First hole band in a continuum model of twisted bilayer MoTe₂ at 1.5°, with a 2 meV bias

Take a moiré period of 13.4 nm and a mass of 0.6 mₑ, rounded so that a wave p = (h, j), in reciprocal vectors 60° apart, costs 19|p|² = 19(h² + hj + j²) meV. Summing over g = (1, 0), (−1, 1), (0, −1), and with illustrative couplings, one valley's holes see −10 Σ cos(g·r + 128°) + 1 in layer 1 and −10 Σ cos(g·r − 128°) − 1 in layer 2. Tunnelling out of layer 2 multiplies by −24 Σ exp(iq·r), over q = (−1/3, −1/3), (2/3, −1/3), (−1/3, 2/3). Bloch vector k has p = k + G + K in layer 1 and k + G − K in layer 2, with K = (1/3, 1/3). G is any reciprocal vector. With bands E₁(k) ≤ E₂(k) ≤ …, bound the first one's width W and the gap Δ = min E₂ − max E₁, and test whether the band is topological.

Bounds not marked as approximate are rounded outwards (lower ones down, upper ones up), scaled squared distances up and margins down. Percentages and bounds on W and Δ come from the printed numbers.

The potential is at least −30.8 and the tunnelling at most 72 in norm, so H ≥ 19|p|² − 102.8. Using that on the waves beyond a cutoff, in the Schur complement, gives a lower matrix to set against Ritz's. At Γ and ±K, combine each wave with its turns by 120°, which takes (1, 0) to (−1, 1), and by 240°, weighted by 1, ωᵐ and ω²ᵐ, with ω = exp(2πi/3). H conserves this rotation index m, and the waves with |p|² ≤ 1/3 give these small matrices:

k | m | layer: diagonal entry | size of coupling | lowest level ≤ | with more waves
Γ | 0 | 1: 19/3 + 1 − 10 cos 128° ≈ 13.49; 2: 19/3 − 1 − 10 cos 128° ≈ 11.49 | 48 | −35.52 | [−40.73, −40.72]
Γ | 1 | 1: 19/3 + 1 − 10 cos 248° ≈ 11.08; 2: 19/3 − 1 − 10 cos 248° ≈ 9.08 | 24 | −13.94 | [−29.69, −29.68]
Γ | 2 | 1: 19/3 + 1 − 10 cos 8° ≈ −2.57; 2: 19/3 − 1 − 10 cos 8° ≈ −4.57 | 24 | −27.59 | [−31.92, −31.91]
K | 0 | 1: 19/3 + 1 − 10 cos 128° ≈ 13.49; 2: −1 | 24√3 | −35.95 | [−41.83, −41.82]
K | 1 | 1: 19/3 + 1 − 10 cos 8° ≈ −2.569 | – | −2.56 | [−28.40, −28.39]
K | 2 | 1: 19/3 + 1 − 10 cos 248° ≈ 11.08 | – | 11.08 | [−27.31, −27.30]
−K | 0 | 1: 1; 2: 19/3 − 1 − 10 cos 128° ≈ 11.49 | 24√3 | −35.65 | [−41.75, −41.74]
−K | 1 | 2: 19/3 − 1 − 10 cos 8° ≈ −4.569 | – | −4.56 | [−28.87, −28.86]
−K | 2 | 2: 19/3 − 1 − 10 cos 248° ≈ 9.08 | – | 9.08 | [−27.41, −27.40]

In the whole zone |k| ≤ 1/√3, and one lower matrix serves for all levels below −27 if the omitted waves lie higher:

waves | omitted waves at least | upper − lower for E₁ and E₂ at the corners
24 | 19(√(13/3) − 1/√3)² − 102.8 ≈ −60 | no bound
42 | 19(√(19/3) − 1/√3)² − 102.8 ≈ −31 | no bound
72 | 19(√(31/3) − 1/√3)² − 102.8 ≈ 29 | up to about 0.00023

The rotations and a mirror with complex conjugation leave 1/6 of the zone, a triangle with corners Γ = (0, 0), K′ = (2/3, −1/3) and K = (1/3, 1/3) (K′ is equivalent to −K). Cut it into cells, and let μ ≤ E₁ be the lower matrix's least eigenvalue. For any point c, μ − 19|k − c|² is concave in k, so its least value at the corners bounds the whole cell. With rounded entries, four triangles give E₁ ≥ −42.80:

corners | μ there | c | 19 × squared distance to c | least difference
Γ, (1/3, −1/6), (1/6, 1/6) | −40.73, −41.35, −41.38 | (0.23, 0) | 1.01, 0.41, 0.41 | −41.79
(1/6, 1/6), (1/3, −1/6), K | −41.38, −41.35, −41.83 | (0.33, 0.11) | 0.40, 1.44, 0.97 | −42.80
(1/3, −1/6), (1/2, 0), K | −41.35, −41.69, −41.83 | (0.33, 0.11) | 1.44, 0.43, 0.97 | −42.80
(1/3, −1/6), K′, (1/2, 0) | −41.35, −41.75, −41.69 | (0.54, −0.17) | 0.80, 0.42, 0.46 | −42.17

From above, freeze each cell's lowest state at its centre. Its energy is convex in k, so the corners prove E₁ ≤ −39.89:

corners | frozen state's energy there
Γ, (1/3, −1/6), (1/6, 1/6) | −40.00, −40.69, −40.72
(1/6, 1/6), (1/3, −1/6), K | −41.20, −39.89, −40.83
(1/3, −1/6), (1/2, 0), K | −40.10, −41.54, −40.63
(1/3, −1/6), K′, (1/2, 0) | −40.95, −41.29, −41.14

E₂ is bounded from below like E₁, after adding to the lower matrix a large multiple of the projector on the centre's lowest state, which has rank one. Conversely, E₁ ≤ −41.82043 at K, E₁ ≥ −40.72709 at Γ and E₂ ≤ −31.91601 at Γ, so Δ ≤ 8.81108 and W ≥ 1.09334. The slack is the distance to that, as a share of it. Now bisect the worst cell repeatedly, each half keeping its parent's bound if that is better. Here the corner values and distances aren't rounded.

triangles, at most | min E₁ ≥ | max E₁ ≤ | min E₂ ≥ | W ≤ | slack | time
4 | −42.79 | −39.89 | −32.18 | 2.90 | 165% | 0.2 s
16 | −41.89 | −40.69 | −31.92 | 1.20 | 9.8% | 0.9 s
64 | −41.82046 | −40.72708 | −31.91609 | 1.09338 | 0.0037% | 2.3 s

So 1.09334 ≤ W ≤ 1.09338 and 8.81099 ≤ Δ ≤ 8.81108 meV. The band is isolated, with Δ/W ≥ 8.0, and has m = 0, 0 and 0 at Γ, K and −K. Up to sign, their sum is the Chern number modulo 3, so that is a multiple of 3, perhaps zero.

As the bias (half of which is added to layer 1, and half taken from the last layer) varies from its 2 meV, these are the lowest state's m and the least margin by which it lies below the next:

bias | Γ | K | −K
0 | 0, by 8.8 | 0, by 13 | 0, by 13
5 | 0, by 8.7 | 0, by 13 | 0, by 12
15 | 0, by 8.1 | 0, by 14 | 0, by 10
40 | 0, by 4.9 | 0, by 15 | 0, by 6.1
80 | 2, by 1.0 | 0, by 14 | 1, by 0.43

So bands 1 and 2 touch at Γ and −K between 40 and 80.